Density-matrix bounds for HBeSiH₂ as its Si–H bonds stretch, (5e, 7o)

The model geometry is planar C2v, with these bond lengths in Å: Be–Si 2.12; Be–H1 1.34; Si–H2, Si–H3 1.49. Angles: Si–Be–H1 180°, H2–Si–Be 125°. From there Si–H2 and Si–H3 are set to r = 1.3, 1.49, 1.8, 2.2, 2.5, 3 and 3.7 Å, the pieces moving rigidly. At each point H is the Coulomb Hamiltonian of 5 electrons in the 7 natural orbitals of a ²B₁ CASSCF/def2-SVP solution, with 8 inner orbitals (6 a₁, 1 b₁, 1 b₂) kept full. This finite model is defined by its integrals in double precision, and its lower bounds say nothing about the continuum.

Orbitals at 1.49 Å (C2v labels; main atomic weights; outer means beyond the valence shells):
1 (a₁): σ(Si–H); H2/H3 1s 49%, Si 3p 27%
2 (b₂): σ(Si–H); H2/H3 1s 57%, Si 3p 42%
3 (b₁): Si 3pπ
4 (a₁): σ*(Si–H); H2/H3 1s 48%, Si 3s 30%
5 (b₂): σ*(Si–H); Si 3p 54%, H2/H3 1s 40%
6 (b₂): outer
7 (b₁): partly outer Si d

E(r) is H's lowest doublet eigenvalue, in millihartree (mEh) from −305.147 hartree. The correlation energy will mean its depth below Φ, the high-spin determinant of these orbitals with most weight in that state. How do the lower bounds hold up along this path, and what do they prove about its shape?

Energy bounds are rounded outwards (lower ones down, upper ones up). The gaps and percentages that follow come from the printed numbers.

⟨H⟩ is linear in the one- and two-electron density matrices (the moments), so its minimum under conditions that every state obeys is a lower bound, here certified in interval arithmetic. The minimizing moments are called the optimum. With annihilators a, occupations n = a†a and their total N, ⟨B†B⟩ ≥ 0 for any linear combination B of monomials aa (D), a†a† (Q) or a†a (G). For aaa (T1) or a†aa (T2), the three-electron terms cancel in ⟨B†B + BB†⟩ ≥ 0. With S_z = S = 1/2, the sum rules are ⟨X(N↑ − 3)⟩ = ⟨X(N↓ − 2)⟩ = ⟨XS₊⟩ = 0 for X = 1 or a†a.

Full CI gives the trial state Ψ (²B₁), which is numerically exact, so the gaps below are the lower bounds' own slack.
r | natural occupations | weight of Φ | correlation energy | E ≤
1.3 Å | 1.98 1.98 1.00 0.02 0.01 0.00 0.00 | 0.98 | 32.4 | −1.542
1.49 Å | 1.98 1.97 1.00 0.03 0.02 0.00 0.00 | 0.97 | 37.6 | −37.192
1.8 Å | 1.95 1.94 1.00 0.06 0.04 0.00 0.00 | 0.94 | 51.0 | −1.068
2.2 Å | 1.88 1.85 1.00 0.17 0.10 0.00 0.00 | 0.86 | 79.6 | 81.651
2.5 Å | 1.78 1.71 1.00 0.31 0.19 0.01 0.00 | 0.74 | 112 | 130.651
3 Å | 1.53 1.42 1.00 0.62 0.42 0.01 0.00 | 0.48 | 183 | 174.026
3.7 Å | 1.18 1.16 1.00 0.86 0.79 0.00 0.00 | 0.23 | 293 | 189.697
At 3 Å and 3.7 Å, Φ is a poor reference. It may lie well above the Hartree–Fock determinant, which would make the relative gaps there look smaller.

Lower bounds, with each gap as a share of the correlation energy:
r | DQ | DQG | DQG+T1 | DQG+T1+T2
1.3 Å | −39.0 (116%) | −5.74 (13%) | −2.907 (4.2%) | −1.568 (0.080%)
1.49 Å | −75.1 (101%) | −41.53 (12%) | −38.673 (3.9%) | −37.222 (0.080%)
1.8 Å | −40.7 (78%) | −5.48 (8.7%) | −2.808 (3.4%) | −1.113 (0.088%)
2.2 Å | 35.3 (58%) | 76.96 (5.9%) | 79.30 (3.0%) | 81.559 (0.12%)
2.5 Å | 55.2 (67%) | 125.71 (4.4%) | 127.85 (2.5%) | 130.482 (0.15%)
3 Å | 29.6 (79%) | 169.18 (2.6%) | 171.04 (1.6%) | 173.767 (0.14%)
3.7 Å | 12.2 (61%) | 187.45 (0.77%) | 188.377 (0.45%) | 189.603 (0.032%)
mean seconds | 0.1 | 0.2 | 0.3 | 2.3

Next is the DQG optimum, uncertified. An eigenvalue is the least value of a condition's mean square over B with coefficients of norm 1 (– if above −10⁻⁵).
r | DQG gap | largest difference from Ψ's occupations | T1 eigenvalue | T2 eigenvalue | gap closed by T1
1.3 Å | 4.198 | 0.0031 | −0.0033 | −0.0061 | 67%
1.49 Å | 4.338 | 0.0039 | −0.0040 | −0.0081 | 66%
1.8 Å | 4.412 | 0.0045 | −0.0047 | −0.010 | 61%
2.2 Å | 4.691 | 0.0056 | −0.0086 | −0.014 | 50%
2.5 Å | 4.941 | 0.0068 | −0.023 | −0.030 | 43%
3 Å | 4.846 | 0.037 | −0.064 | −0.068 | 38%
3.7 Å | 2.247 | 0.083 | −0.11 | −0.14 | 41%

At 1.49 Å, Ψ has the leading weights |2210000⟩ 0.971, |1111100⟩ 0.0087, |2012000⟩ 0.0045 (digits are occupations of that point's natural orbitals, in order). The DQG optimum violates T2, for example on orbitals 1 [σ(Si–H)], 3 [Si 3pπ], 4 [σ*(Si–H)] and 7 [partly outer Si d]. Take B₁ = a†₄↓a₇↑a₁↑ and B₂ = a†₃↓a₇↑a₃↑ (braces are anticommutators).
rounded mean of | Ψ | DQG
{B₁†, B₁} = n₁↑(1−n₄↓)n₇↑ + (1−n₁↑)n₄↓(1−n₇↑) = n₄↓ − n₁↑n₄↓ + n₁↑n₇↑ − n₄↓n₇↑ | 0.0068 | 0.0064
{B₂†, B₂} = n₃↑(1−n₃↓)n₇↑ + (1−n₃↑)n₃↓(1−n₇↑) | 0.0024 | 0.0011
{B₁†, B₂} = −[n₇↑ + (1−n₇↑)]a†₁↑a†₃↓a₄↓a₃↑ = −a†₁↑a†₃↓a₄↓a₃↑ | 0.0031 | 0.0040
In the last column the cross term's size exceeds the Cauchy–Schwarz limit √(0.0064×0.0011) = 0.0027. For B = B₁ − 2B₂, ⟨B†B + BB†⟩ = 0.0064 + 4×0.0011 − 4×0.0040 = −0.0052, against 0.0040 in Ψ. Alone, this 2×2 block gives E ≥ −41.48, closing 1.2% of the gap.

That optimum also violates T1, for example on orbitals 1 [σ(Si–H)], 3 [Si 3pπ] and 7 [partly outer Si d]. For B = a₇↑a₃↑a₁↑, {B†, B} = n₁↑n₃↑n₇↑ + (1−n₁↑)(1−n₃↑)(1−n₇↑) = 1 − n₁↑ − n₃↑ − n₇↑ + n₁↑n₃↑ + n₁↑n₇↑ + n₃↑n₇↑ has the mean 0.0001 in Ψ, but −0.0013 in that optimum. Alone, this inequality gives E ≥ −41.50, closing 0.7% of the gap.

At 2.5 Å, where the DQG gap is largest in mEh, Ψ has the leading weights |2210000⟩ 0.736, |1111100⟩ 0.087, |2012000⟩ 0.051. The DQG optimum violates T1, for example on orbitals 2 [σ(Si–H)] and 4, 5 [σ*(Si–H)]. Take B₁ = a₅↑a₄↓a₄↑ and B₂ = a₅↑a₂↓a₂↑.
rounded mean of | Ψ | DQG
{B₁†, B₁} = n₄↑n₄↓n₅↑ + (1−n₄↑)(1−n₄↓)(1−n₅↑) = 1 − n₄↑ − n₄↓ − n₅↑ + n₄↑n₄↓ + n₄↑n₅↑ + n₄↓n₅↑ | 0.755 | 0.767
{B₂†, B₂} = n₂↑n₂↓n₅↑ + (1−n₂↑)(1−n₂↓)(1−n₅↑) | 0.056 | 0.040
{B₁†, B₂} = [n₅↑ + (1−n₅↑)]a†₄↑a†₄↓a₂↓a₂↑ = a†₄↑a†₄↓a₂↓a₂↑ | −0.200 | −0.210
In the last column the cross term's size exceeds the Cauchy–Schwarz limit √(0.767×0.040) = 0.175. For B = B₁ + 3B₂, ⟨B†B + BB†⟩ = 0.767 + 9×0.040 − 6×0.210 = −0.133, against 0.059 in Ψ. Alone, this 2×2 block gives E ≥ 125.84, closing 2.6% of the gap.

That optimum also violates T2, for example on orbitals 2 [σ(Si–H)] and 4, 5 [σ*(Si–H)]. Take B₁ = a†₂↑a₅↑a₄↑ and B₂ = a†₄↓a₅↑a₂↓.
rounded mean of | Ψ | DQG
{B₁†, B₁} = (1−n₂↑)n₄↑n₅↑ + n₂↑(1−n₄↑)(1−n₅↑) = n₂↑ − n₂↑n₄↑ − n₂↑n₅↑ + n₄↑n₅↑ | 0.760 | 0.774
{B₂†, B₂} = n₂↓(1−n₄↓)n₅↑ + (1−n₂↓)n₄↓(1−n₅↑) | 0.059 | 0.044
{B₁†, B₂} = [n₅↑ + (1−n₅↑)]a†₄↑a†₄↓a₂↓a₂↑ = a†₄↑a†₄↓a₂↓a₂↑ | −0.200 | −0.210
In the last column the cross term's size exceeds the Cauchy–Schwarz limit √(0.774×0.044) = 0.185. For B = B₁ + 3B₂, ⟨B†B + BB†⟩ = 0.774 + 9×0.044 − 6×0.210 = −0.090, against 0.091 in Ψ. Alone, this 2×2 block gives E ≥ 125.77, closing 1.2% of the gap.

At 3.7 Å, Ψ has the leading weights |2210000⟩ 0.228, |1111100⟩ 0.165, |2012000⟩ 0.105. The DQG optimum violates T1, for example on orbitals 1 [σ(Si–H)] and 4, 5 [σ*(Si–H)]. Take B₁ = a₅↑a₄↓a₄↑ and B₂ = a₅↑a₁↓a₁↑.
rounded mean of | Ψ | DQG
{B₁†, B₁} = n₄↑n₄↓n₅↑ + (1−n₄↑)(1−n₄↓)(1−n₅↑) = 1 − n₄↑ − n₄↓ − n₅↑ + n₄↑n₄↓ + n₄↑n₅↑ + n₄↓n₅↑ | 0.389 | 0.487
{B₂†, B₂} = n₁↑n₁↓n₅↑ + (1−n₁↑)(1−n₁↓)(1−n₅↑) | 0.013 | 0.006
{B₁†, B₂} = [n₅↑ + (1−n₅↑)]a†₄↑a†₄↓a₁↓a₁↑ = a†₄↑a†₄↓a₁↓a₁↑ | −0.058 | −0.144
In the last column the cross term's size exceeds the Cauchy–Schwarz limit √(0.487×0.006) = 0.054. For B = B₁ + 3B₂, ⟨B†B + BB†⟩ = 0.487 + 9×0.006 − 6×0.144 = −0.323, against 0.158 in Ψ. Alone, this 2×2 block gives E ≥ 187.47, closing 0.9% of the gap.

One point's lower bound and another's upper bound enclose E(3.7 Å) − E(1.49 Å), which the trial energies put at 226.889.
conditions | at least | at most | width over that
DQG | 187.45 − (−37.192) = 224.642 | 189.697 − (−41.53) = 231.227 | 2.9%
DQG+T1 | 188.377 − (−37.192) = 225.569 | 189.697 − (−38.673) = 228.37 | 1.2%
DQG+T1+T2 | 189.603 − (−37.192) = 226.795 | 189.697 − (−37.222) = 226.919 | 0.055%
DQG proves that 1.49 Å is the lowest of these points in this orbital space, whereas DQ cannot rule out 1.3 Å or 1.8 Å.